A one-dimensional cluster A₃B₂ with contact forces

The real line holds three bosons A of mass 2 and two bosons B of mass 3. H = Σpᵢ²/2mᵢ + Σgᵢⱼδ(xᵢ − xⱼ) over ten pairs (ħ = 1), where g(AA) = −1, g(AB) = −1 and g(BB) = −4. Is A₃B₂ stable, and where is the bottom E of its spectrum?

Decimal bounds, including those on the margin of stability, are rounded outwards (lower ones down, upper ones up). Percentages come from the printed bounds.

A pair of reduced mass μ has the cusp exp(−κ|x|), with κ = −μg: κ(AA) = 1 × 1 = 1, κ(AB) = 1 × 6/5 = 6/5 and κ(BB) = 4 × 3/2 = 6. So A₂ is bound at −½ × 1 × 1 = −1/2, AB is bound at −½ × 6/5 × 1 = −3/5 and B₂ is bound at −½ × 6 × 4 = −12.

Hall–Post: the internal kinetic energy is the sum of the pairs' relative ones with weights (mᵢ + mⱼ)/12, and each weight divides that pair's energy. That gives E ≥ −3 × (1/2)/(1/3) − 6 × (3/5)/(5/12) − 12/(1/2) = −1857/50 = −37.1400.

Barta: E is at least the least Hψ/ψ of any positive ψ. The product ψ of the ten cusps cancels every δ, and decays in each gap at the rate a = Σκ of the pairs spanning it. With vᵢ = −∂ᵢ ln ψ/mᵢ, the six orderings up to reflection have
ordering | a | v | Hψ/ψ = −Σ½mv² | probability, rounded to sum to 1
AAABB | 22/5, 34/5, 36/5, 48/5 | −11/5, −6/5, −1/5, −4/5, 16/5 | −121/25 − 36/25 − 1/25 − 24/25 − 384/25 = −566/25 | 0.2619
AABAB | 22/5, 34/5, 58/5, 48/5 | −11/5, −6/5, −8/5, 1, 16/5 | −121/25 − 36/25 − 96/25 − 1 − 384/25 = −662/25 | 0.1625
AABBA | 22/5, 34/5, 58/5, 22/5 | −11/5, −6/5, −8/5, 12/5, 11/5 | −121/25 − 36/25 − 96/25 − 216/25 − 121/25 = −118/5 | 0.3546
ABAAB | 22/5, 58/5, 58/5, 48/5 | −11/5, −12/5, 0, 1, 16/5 | −121/25 − 216/25 − 1 − 384/25 = −746/25 | 0.0953
ABABA | 22/5, 58/5, 58/5, 22/5 | −11/5, −12/5, 0, 12/5, 11/5 | −121/25 − 216/25 − 216/25 − 121/25 = −674/25 | 0.1039
BAAAB | 48/5, 58/5, 58/5, 48/5 | −16/5, −1, 0, 1, 16/5 | −384/25 − 1 − 1 − 384/25 = −818/25 | 0.0218
The least value, in BAAAB, proves E ≥ −818/25 = −32.7200. The probabilities go as 1/Πa, halved for ABABA and BAAAB with no separate mirror image, and averaging with their unrounded values gives E ≤ −24.9595.

The v need not be a gradient. Squaring ∂ᵢ + mᵢvᵢ proves E ≥ −max Σ½mv² whenever the separation speeds of two neighbours, before and after their exchange, add up to at least −2g: 2 for AA, 2 for AB and 8 for BB. The optimum rounds to this, with v reversed and negated in mirror images.
ordering | v | Σ½mv²
AAABB | −2.36, −1.36, −0.36, −0.64, 3.36 | 25.0976
AABAB | −2.31, −1.31, −1.32, 0.96, 3.11 | 25.09555
AABBA | −2.33, −1.33, −1.55, 2.45, 2.3 | 25.0953
ABAAB | −2.27, −2.04, −0.03, 0.97, 2.92 | 25.1267
ABABA | −2.27, −2.22, 0, 2.22, 2.27 | 25.091
BAAAB | −2.77, −1, 0, 1, 2.77 | 25.0187
In AABBA, for instance, AA has 2 × 1 = 2, AB has −0.22 + 2.22 = 2 with ABABA, BB has 2 × 4 = 8 and BA has −0.15 + 2.15 = 2 with AABAB. Hence E ≥ −25.1267.

For an upper bound, let the rate in a gap depend freely on the two groups that it separates: a = 4.6 for A–A₂B₂, 9.6 for B–A₃B, 7.2 for A₂–AB₂, 11.6 for AB–A₂B and 7.8 for B₂–A₃.
ordering | probability, rounded to sum to 1 | v | Σ½mv² | contacts Σga
AAABB | 0.2482 | −2.3, −1.3, −0.3, −0.6, 3.2 | 22.97 | −4.6 − 7.2 − 7.8 − 38.4 = −58
AABAB | 0.1669 | −2.3, −1.3, −22/15, 1, 3.2 | 26.57 | −4.6 − 7.2 − 11.6 − 9.6 = −33
AABBA | 0.3484 | −2.3, −1.3, −22/15, 7/3, 2.3 | 23.66 | −4.6 − 7.2 − 46.4 − 4.6 = −62.8
ABAAB | 0.1036 | −2.3, −7/3, 0, 1, 3.2 | 29.82 | −4.6 − 11.6 − 11.6 − 9.6 = −37.4
ABABA | 0.1081 | −2.3, −7/3, 0, 7/3, 2.3 | 26.91 | −4.6 − 11.6 − 11.6 − 4.6 = −32.4
BAAAB | 0.0248 | −3.2, −1, 0, 1, 3.2 | 32.72 | −9.6 − 11.6 − 11.6 − 9.6 = −42.4
The unrounded entries give E ≤ −25.0209, and sums of 3, 8 and 24 such functions, with identical particles told apart and then symmetrized, give −25.0354, −25.0553 and −25.0569 (3.1 s).

Against E ≤ −25.0569, relative gaps are 48% for Hall–Post, 31% for Barta and 0.16% for the unrounded v, whose bound is −25.0966 (20 ms). Uncertified, the optimum's multipliers (and the trial state) give probability 0.341 (0.347) to AABBA, 0.232 (0.239) to AAABB and 0.169 (0.166) to AABAB, the trial state's three likeliest orderings, while ⟨δ⟩ is 2.36 (2.36) for AA, 2.91 (2.90) for AB and 6.42 (6.41) for BB.

The same bound on the fragments gives thresholds of at least −18.6549 for A + A₂B₂, at least −14.9454 for A₂ + AB₂, −14 for B₂ + A₃, at least −5.4985 for B + A₃B and at least −2.8663 for AB + A₂B. So A₃B₂ is stable, by at least 6.4020, or about 26% of |E|.